Model of an ion on its first red and second blue sidebands: lowest level of a sector

A doublet (σz = ±1, σ₊ = σ₋† = |↑⟩⟨↓|) couples to an untruncated oscillator a. In units of a's quantum,
H = a†a + 0.5σz + 0.6(aσ₊ + a†σ₋) + 0.3(a†²σ₊ + a²σ₋).
Enclose the lowest energy E among the states that H connects to |0,↓⟩ (no quanta).

Bounds are rounded outwards (lower ones down, upper ones up). Gaps, misses and percentage errors come from the printed numbers.

aσ₊ annihilates |0,↓⟩, and a†²σ₊ and a†σ₋ alternately generate |0,↓⟩, |2,↑⟩, |3,↓⟩, |5,↑⟩, |6,↓⟩, …. In this chain d(n) = ⟨n|H|n⟩ and β(n) = ⟨n−1|H|n⟩², counting sites from 0.
|3j,↓⟩: d(2j) = 3j − 0.5, β(2j) = 0.36(3j).
|3j+2,↑⟩: d(2j+1) = (3j+2) + 0.5 = 3j + 2.5, β(2j+1) = 0.09(3j+2)(3j+1).
Thus d = −0.5, 2.5, 2.5, 5.5, 5.5, 8.5, 8.5, 11.5, … and β = 0, 0.18, 1.08, 1.8, 2.16, 5.04, 3.24, 9.9, ….

For any weight q > 0, a link can lower the energy by at most qψ(n)² + (β/q)ψ(n−1)², by a completed square. So H ≥ diag R, with R(n) = d(n) − q(n) − β(n+1)/q(n+1) and q(0) = 0. The weights q(2j) = 0.4(3j) and q(2j+1) = 3j+2 give
R(2j) = 3j − 0.5 − 0.4(3j) − 0.09(3j+1) = 1.53j − 0.59,
R(2j+1) = 3j + 2.5 − (3j+2) − 0.9 = −0.4.
So R = −0.59, −0.4, 0.94, −0.4, 2.47, … and E ≥ R(0) = −0.59.

Now keep sites 0 to 3 exact. For the tail, q(2j) = 0.8(3j) and q(2j+1) = 0.8(3j+2) give
R(2j) = 3j − 0.5 − 0.8(3j) − 0.1125(3j+1) = 0.2625j − 0.6125,
R(2j+1) = 3j + 2.5 − 0.8(3j+2) − 0.45 = 0.6j + 0.45.
Beyond site 3, R(n) ≥ R(4) = −0.0875 ≥ x = −0.5675, so there the pivots of H − x, eliminated inwards by p(n) = d(n) − x − β(n+1)/p(n+1), are at least q(n). From q(4) = 4.8, rounding down:
p(3): 6.0675 − 2.16/4.8 → 5.6175
p(2): 3.0675 − 1.8/5.6175 → 2.747
p(1): 3.0675 − 1.08/2.747 → 2.6743
p(0): 0.0675 − 0.18/2.6743 → 0.0001
All are positive, so E ≥ −0.5675. The state ψ = (100, −16, 6, −1) has Σψ² = 10293 and Σdψ² = −5000 + 640 + 90 + 5.5 = −4264.5, and the links subtract 2(1600√0.18 + 96√1.08 + 6√1.8) ≥ 1573.2, so ⟨H⟩ ≤ (−4264.5 − 1573.2)/10293 ≤ −0.5671.

The coupling lowers the level by S = d(0) − E ≈ 0.0673. Each row is a separate certificate, whose pivots keep more digits than the worked ones.
last site kept | lower (pivots) | upper (chain cut there) | gap/S | time
1 | −0.5688 | −0.5588 | 0.15 | 3 ms
2 | −0.5678 | −0.5663 | 0.022 | 4 ms
3 | −0.567312 | −0.567229 | 0.0012 | 4 ms
4 | −0.567304 | −0.567293 | 1.6e-4 | 7 ms
5 | −0.56730037 | −0.56729996 | 6.1e-6 | 5 ms
6 | −0.567300329 | −0.567300281 | 7.1e-7 | 4 ms

The bound −0.59 misses by 34% of S, of which 44% is ⟨R⟩ − R(0) and 56% the dropped squares. Uncertified, ⟨a†a⟩ ≈ 0.0605 and ⟨σz⟩ ≈ −0.951.

Second-order perturbation theory about site 0 gives −0.5 − 0.18/3 ≈ −0.5600, which is too high by 11% of S. Fourth order adds (0.18/3²)(0.18/3 − 1.08/3) ≈ −0.0060, and the sum, −0.5660, is too high by 1.9% of S.

With the couplings scaled by λ, new round weights, and the miss and S taken from each row's upper bound:
λ | bound from the least R | E | its miss/S
0.25 | −0.50563 | [−0.50378, −0.50377] | 49%
0.5 | −0.52250 | [−0.51540, −0.51539] | 46%
1.5 | −0.7025 | [−0.6862, −0.6861] | 8.8%
2 | −1.700 | [−1.065, −1.064] | 113%